Slowest relaxation of a stirred mixture of 3 species

N particles react by
2A ⇌ B + C, k = 1 forward, 1 back
A + C ⇌ 2B, k = 1 forward, 1 back
at rates k·nn′/N, or k·n(n − 1)/N for like reactants. Bound the master equation's least nonzero decay rate Δ, over all compositions, as N → ∞.

All bounds are rounded outwards (lower ones down, upper ones up). The percentage width comes from the printed bounds.

Write dp/dt = −Hp/N. Detailed balance holds at A:B:C = 1:1:1, so H is similar to a sum of positive terms hᵢⱼ, one for each pair of particles. Two particles: H = [[2,−1], [−2,1]] on AA,BC; H = [[1,−2], [−1,2]] on AC,BB; and H = 0 on any other pair. So a pair term has norm 3.

Upper bounds. The fractions obey a′ = −2a² − ac + b² + 2bc, b′ = a² + 2ac − 2b² − bc, c′ = a² − ac + b² − bc. Near an equilibrium, linear observables are eigenfunctions up to an error of order 1/√N, so each nonzero eigenvalue x of the linearized dynamics is at least Δ. Among the species present, its matrix is minus the Jacobian. For absent species it is instead minus the rate matrix of one such particle in that background, which counts as lost when a reaction leaves two of them. For example, by composition A:B:C,
0:0:1 has [[1,0,0], [0,1,0], [0,0,0]], x(x − 1)² = 0, so Δ ≤ 1.
1:1:1 has [[5,−4,−1], [−4,5,−1], [−1,−1,2]]/3, x(x − 1)(x − 3) = 0, so Δ ≤ 1.

Lower bounds. H² sums products of pair terms that coincide (≥ 0), share one particle (T) or are disjoint (R ≥ 0). If T + tR ≥ κH for n particles and some fixed t, averaging over the n-subsets of N particles gives T + tR(n − 3)/(N − 3) ≥ κH(N − 2)/(n − 2). For large N the left side is at most H², so Δ ≥ κ/(n − 2). For n = 3, κ is the least generalized eigenvalue away from the zero mode. On the classes of connected states on which H acts, leaving out repeated spectra:
AAA,ABC,BBB: H = [[6,−1,0], [−6,2,−6], [0,−1,6]], T = [[24,−5,6], [−30,10,−30], [6,−5,24]], (κ − 3)(κ − 5) = 0, κ = 3
AAB,ACC,BBC: H = [[2,0,−2], [0,2,−2], [−2,−2,4]], T = [[2,4,−6], [4,2,−6], [−6,−6,12]], (κ + 1)(κ − 3) = 0, κ = −1
That proves nothing.
For n = 4, t = 1, κ is the least generalized eigenvalue away from the zero mode. On the classes of connected states on which H acts, leaving out repeated spectra:
AAAA,AABC,ABBB,ACCC,BBCC: H = [[12,−1,0,0,0], [−12,5,−6,0,−4], [0,−2,6,0,0], [0,0,0,3,−2], [0,−2,0,−3,6]], T + R = [[120,−14,6,0,4], [−168,42,−48,12,−32], [24,−16,30,0,8], [0,4,0,6,−12], [24,−16,12,−18,32]], (κ − 6)(κ³ − 14κ² + 31κ + 30) = 0, κ = −0.7209
AAAC,AABB,ABCC,BBBC: H = [[9,−2,−2,0], [−3,4,0,−3], [−6,0,4,−6], [0,−2,−2,9]], T + R = [[72,−20,−20,18], [−30,16,12,−30], [−60,24,28,−60], [18,−20,−20,72]], (κ − 1)(κ − 6)(κ − 10) = 0, κ = 1
That proves nothing.

Lower bounds on Δ as n grows. Knabe's version uses only the n-particle gap ε and the pair term's norm, and the other columns are κ/(n − 2):
n | largest matrix | gap ε of H ≥ | Knabe (ε − 3)/(n − 2) | t = 0 | t = 1 | t = 100 | seconds
3 | 3 | 2 | none | fails (≈ −1.0) | fails (≈ −1.0) | fails (≈ −1.0) | 0.01
4 | 5 | 2.279 | none | fails (≈ −0.59) | fails (≈ −0.36) | 0.202 | 0.02
5 | 7 | 2.726 | none | fails (≈ −0.36) | fails (≈ −0.091) | 0.541 | 0.01
7 | 12 | 3.955 | 0.191 | fails (≈ −0.13) | 0.191 | 0.834 | 0.02
10 | 22 | 6.456 | 0.432 | 0.0235 | 0.432 | 0.962 | 0.03
15 | 45 | 11.66 | 0.666 | 0.120 | 0.666 | 0.9945 | 0.05
25 | 117 | 21.96 | 0.824 | 0.183 | 0.824 | 0.9981 | 0.2

So 0.9981 ≤ Δ ≤ 1, a width of 0.19% of the upper bound. A worst state (uncertified) at n = 25, t = 100 has mean composition 8:5:87%, against 0:0:100% for the nearest tied best equilibrium above.